Certifying the spin gap of a seven-site cluster with 15 bonds in the Hubbard model

The seven sites have one orbital each, and the 15 bonds are 1–2–3, 4–5, 6–7, 1–3, 1–4, 1–5, 1–6, 1–7, 2–4, 2–5, 2–6, 2–7, 4–6 and 4–7. The Hamiltonian is H = −t Σ hᵢⱼ + U Σ nᵢ↑nᵢ↓, where hᵢⱼ = Σσ (c†ᵢσ cⱼσ + h.c.) hops along a bond. Here t = 1 and U = 2, so energies are in units of t.

For seven electrons in this finite lattice model, E(S) is the lowest energy with total spin S. Which spin lies lowest, and by how much?

Bounds are rounded outwards (lower ones down, upper ones up, after a tiny safety margin that can shift even round values). Gaps and percentages come from the rounded numbers.

The one-electron levels are −4.610, −0.587, −0.263, 1 (twice), 1.310 and 2.150, so seven free electrons leave an open shell, with one in the two orbitals at 1. That level is spanned by |1⟩ − |2⟩ and |6⟩ − |7⟩, which share no site. The odd ring on sites 1, 4 and 6 puts the graph outside Lieb's theorem.

S | multiplets | free electrons | E(S) ≤ (numerical eigenvector)
1/2 | 784 | −9.92 | −6.895
3/2 | 392 | −8.66 | −6.135
5/2 | 48 | −6.76 | −5.121
7/2 | 1 | 0.00 | 0.001

The trial states suggest Δ = E(3/2) − E(1/2) ≈ 0.760, but a positive lower bound on Δ needs a lower bound on E(3/2) above −6.895. We minimize ⟨H⟩ over moments for which ⟨A†B⟩ is a positive semidefinite matrix, and verify the dual solution in interval arithmetic. The sector enters as ⟨A†Z⟩ = 0 for Z = Σnᵢ − 7 and the total Sᶻ − S and S⁺, which annihilate a multiplet's top state. Moments are averaged over the four permutations of the sites that preserve H. Rung 0 draws A and B from 1, cᵢσ, nᵢ, nᵢ↑nᵢ↓, cᵢ↑cᵢ↓ and the spins Sᵢ, and each later rung adds a family, all together with adjoints, spin-rotated images and i ↔ j.

rung | added | moments | seconds | E(1/2) ≥ | E(3/2) ≥ | Δ ≥ | Δ ≤
0 | – | 165 and 165 | 0.1 | −9.488 | −8.428 | −1.533 | 3.353
1 | nᵢ↓cᵢ↑ on the 7 sites | 233 and 233 | 0.2 | −7.400 | −6.594 | 0.301 | 1.265
2 | Sᶻᵢcⱼ↑ + S⁻ᵢcⱼ↓ on the 15 bonds | 712 and 712 | 1.1 | −6.986 | −6.327 | 0.568 | 0.851
3 | Sᶻᵢcₖ↑ + S⁻ᵢcₖ↓ on the 6 pairs i, k two bonds apart | 1071 and 1071 | 3.1 | −6.952 | −6.251 | 0.644 | 0.817
4 | nᵢcⱼ↑ on the 15 bonds | 1759 and 1759 | 8.6 | −6.933 | −6.212 | 0.683 | 0.798
5 | c†c and cc on all 21 pairs (the D, Q and G conditions) | 2095 and 2095 | 14 | −6.917 | −6.148 | 0.747 | 0.782
6 | c†ⱼ↓cᵢ↑cᵢ↓ on the 15 bonds | 2893 and 2893 | 30 | −6.904 | −6.143 | 0.752 | 0.769

Rung 1 is the first to prove Δ > 0, and the last bracket is 2.2% as wide as the expected gap. For the other spins, rung 1 without the condition on S⁺ gives E(S) ≥ −5.154 for all S ≥ 5/2. So the ground state is a doublet, and these bounds put every other spin at least 0.752 higher. Here the sectors are small enough for verified Cholesky factorizations of H − E. With the numerical eigenvectors they give −6.8953 ≤ E(1/2) ≤ −6.8952 and −6.1360 ≤ E(3/2) ≤ −6.1359, so 0.7592 ≤ Δ ≤ 0.7594. The differences of each rung's two lower bounds, 0.806, 0.659, 0.701, 0.721, 0.769 and 0.761 from rung 1 on, are only estimates. At rung 5, a rotation-invariant mixture with only ⟨S²⟩ ≥ 15/4 has 909 moments and gives E(3/2) ≥ −6.387, a loss of 0.239. Keeping Sᶻ = 3/2 but dropping the condition on S⁺ gives −6.148, with no loss at these digits.

Some uncertified moments at rung 6, beside the symmetry-averaged trial states', are:

moment | S = 1/2, optimum | S = 1/2, trial | S = 3/2, optimum | S = 3/2, trial
⟨Sᶻ₁⟩ | 0.270 | 0.273 | 0.266 | 0.266
⟨Sᶻ₃⟩ | −0.057 | −0.058 | −0.020 | −0.029
⟨Sᶻ₄⟩ | 0.024 | 0.024 | −0.025 | −0.035
⟨Sᶻ₅⟩ | −0.014 | −0.014 | 0.335 | 0.338
⟨Sᶻ₆⟩ | 0.003 | 0.001 | 0.340 | 0.347
⟨h₁₂⟩ | 0.101 | 0.094 | 0.087 | 0.088
⟨h₁₃⟩ | 1.044 | 1.047 | 1.044 | 1.055
⟨h₁₄⟩ | 0.383 | 0.384 | 0.370 | 0.368
⟨h₁₅⟩ | 0.550 | 0.548 | 0.514 | 0.502
⟨h₁₆⟩ | 0.368 | 0.368 | 0.398 | 0.400
⟨h₄₅⟩ | 1.321 | 1.331 | 0.792 | 0.814
⟨h₄₆⟩ | 0.508 | 0.507 | 0.897 | 0.902
⟨h₆₇⟩ | 1.490 | 1.506 | 0.092 | 0.070
electrons per orbital at −0.587 | 1.900 | 1.905 | 1.736 | 1.726
electrons per orbital at −0.263 | 1.856 | 1.862 | 1.146 | 1.160
electrons per orbital at 1.000 | 0.537 | 0.534 | 0.995 | 1.000
electrons per orbital at 1.310 | 0.133 | 0.128 | 0.093 | 0.079
electrons per orbital at 2.150 | 0.058 | 0.057 | 0.056 | 0.054

For other values of U the first rungs give these lower bounds on Δ.

U | E(1/2) ≤ | E(3/2) ≤ | difference | rung 1 | rung 2 | rung 3 | rung 4 | rung 5
−8 | −29.630 | −22.810 | 6.820 | 6.083 | 6.303 | 6.438 | 6.598 | 6.718
−2 | −14.106 | −11.828 | 2.278 | 2.024 | 2.123 | 2.178 | 2.235 | 2.271
1 | −8.271 | −7.290 | 0.981 | 0.820 | 0.915 | 0.948 | 0.965 | 0.978
4 | −4.904 | −4.426 | 0.478 | −0.499 | 0.165 | 0.260 | 0.308 | 0.416
8 | −2.964 | −2.629 | 0.335 | −0.919 | 0.088 | 0.173 | 0.199 | 0.260
16 | −1.663 | −1.437 | 0.226 | −0.721 | 0.155 | 0.197 | 0.203 | 0.220